Bose–Hubbard model on the kagome lattice at filling 2

Each site of the infinite kagome lattice (corner-sharing triangles) holds any number of bosons, n = b†b. A site has 4 neighbours.
H = −Σ_⟨ij⟩ K_ij + Σ u_i, with K_ij = b_i†b_j + h.c. and u = 30n(n − 1).
Bound e, the lowest energy per site at mean density ⟨n⟩ = 2.

Bounds and percentage ranges are rounded outwards (lower ends down, upper ends up). Gaps and other percentages come from the printed numbers.

Anderson's bound writes H as a sum of overlapping cluster Hamiltonians h, each at least its lowest level. A chemical potential handles the density: replacing u by v = u − 70n shifts e by −140. Each h conserves N = Σ n, so small N can be diagonalized (levels at or near the minimum are rounded down, to certified floors). For the tail of large N, h is bounded by a sum of one-site floors, since ±K_ij ≤ n_i + n_j.
A bond has h = −K₁₂ + ¼(v₁ + v₂). On |2, 2⟩, |3, 1⟩, |4, 0⟩ (symmetrized) it is [−40, −2√3, 0; −2√3, −25, −2; 0, −2, 20]. For N = 0…4 the lowest levels are 0, −18.5, −35.262, −39.593, −40.7645. For whole n the floor is 7.5n² − 26n ≥ 10n − 42 on each end, so h ≥ 10N − 84, which is at least −34 from N = 5 on. So e ≥ 140 + 2 × (−40.7645) ≥ 58.471.

For the star of bonds around a site, let h be 0.83u − 73.9n at the centre, plus the mean of 0.17u − 13.9n − 2K over its 4 neighbours. For N = 0…14 the lowest levels are 0, −73.914, −98.097, −101.763, −105.34, −108.821, −112.195, −113.455, −114.535, −115.433, −116.1239, −114.976, −113.559, −111.88, −109.901. For whole n the floor is 24.9n² − 100.8n ≥ 3n − 108 on the centre and 1.275n² − 5.25n ≥ 3n − 13.275 on each of 4 tips, so h ≥ 3N − 161.1, which is at least −116.1 from N = 15 on. The stars add up to H with u replaced by u − 87.8n, so e ≥ 175.6 − 116.1239 ≥ 59.476.

Trial states bound e from above. The best Gutzwiller product of one-site states that was found has n = 2. On-site energy 60 and hopping 0 give e ≤ 60.000. Products of clusters of 2 sites, holding 1/4 of the bonds, give 59.901. Those of 3 sites, holding 1/2 of the bonds, give 59.784. A pair gas starts from n = 2 everywhere, with energy 60. Exciting a bond to (|3, 1⟩ + |1, 3⟩)/√2 costs Δ = 60, with matrix element τ = 2√3. Let ψ be the square root of a distribution that excites disjoint bonds with weight y² each, y = 0.056. As ψ ≥ 0 and no off-diagonal element of H is positive, other hops can be dropped, and a bond that is excited with probability w adds at most w(Δ − 2τ/y). The monomer–dimer recursion gives w ≥ 0.0030688. With 2 bonds per site that adds at most −0.3910, so e ≤ 59.609.

In the table, a cluster's bonds first have equal weights within a class, each with its share of its ends. Then each u, n and bond gets its own weight. The chemical potential is optimized for every entry. Sectors up to the listed N are certified one by one, on symmetric states, which hold the lowest level by Perron–Frobenius. A double star is a bond and every bond that touches it. A star's rim is the bonds among its tips. 'With all neighbours' adds every adjacent site, and all bonds among them. Gaps from the reweighted bounds to 59.609 are relative to T = 0.759, the size of the retained hopping energy in the pair gas.
clusters | sites | N ≤ | states in the largest sector | e ≥ (equal) | e ≥ (reweighted) | gap | seconds
bonds | 2 | 24 | 13 | 58.471 | 58.471 | 150% | 0.07
triangles | 3 | 9 | 12 | 59.080 | 59.080 | 70% | 0.04
stars | 5 | 14 | 241 | 59.334 | 59.476 | 18% | 0.3
stars with their rims | 5 | 14 | 490 | 59.298 | 59.476 | 18% | 0.5
double stars | 7 | 24 | 91308 | 59.391 | 59.519 | 12% | 150
bonds with all neighbours | 7 | 24 | 91308 | 59.352 | 59.519 | 12% | 140

Once averaged over the lattice's symmetries, a state has the same ⟨n⟩, ⟨u⟩ and ⟨K⟩ throughout each class, and reweighting exploits that. The optimum of the equally weighted double stars has these uncertified averages:
part | averages | its best share of the class's u or K
α: 2 sites of degree 4 | ⟨n⟩ = 2.00, ⟨u⟩ = 60.88 | 0.90
β: 1 site of degree 2 | ⟨n⟩ = 2.00, ⟨u⟩ = 60.48 | 0.05
γ: 4 sites of degree 1 | ⟨n⟩ = 2.00, ⟨u⟩ = 60.31 | 0.05
1 bond α–α | ⟨K⟩ = 0.50 | 0.27
2 bonds α–β | ⟨K⟩ = 0.63 | 0.24
4 bonds α–γ | ⟨K⟩ = 0.67 | 0.49
After reweighting, ⟨u⟩ = 60.58 on sites and ⟨K⟩ = 0.53 on bonds. Leaving the weights of n, of u or of the bonds unoptimized gives 59.423, 59.399 or 59.488. With all weights free, also making equivalent sites agree on every P(n) up to n = 5 adds nothing visible. At the reweighted optimum (59.519) the 7-site cluster has N = 14. Thus 59.519 ≤ e ≤ 59.609, and the Gutzwiller bound is too high by 51% to 64% of T.

With the hopping scaled by s, using reweighted stars:
s | e ≥ | Gutzwiller e ≤ | its largest |⟨b⟩|
1/4 | 59.973 | 60.000 | 0
1/2 | 59.886 | 60.000 | 0
3/4 | 59.725 | 60.000 | 0
5/4 | 59.123 | 60.000 | 0
3/2 | 58.651 | 60.000 | 0
2 | 57.318 | 59.328 | 0.78
As e is concave in s, the true hopping energy at s = 1 is at least (58.651 − 59.609)/0.5 = −1.916 and at most (59.609 − 59.886)/0.5 = −0.554.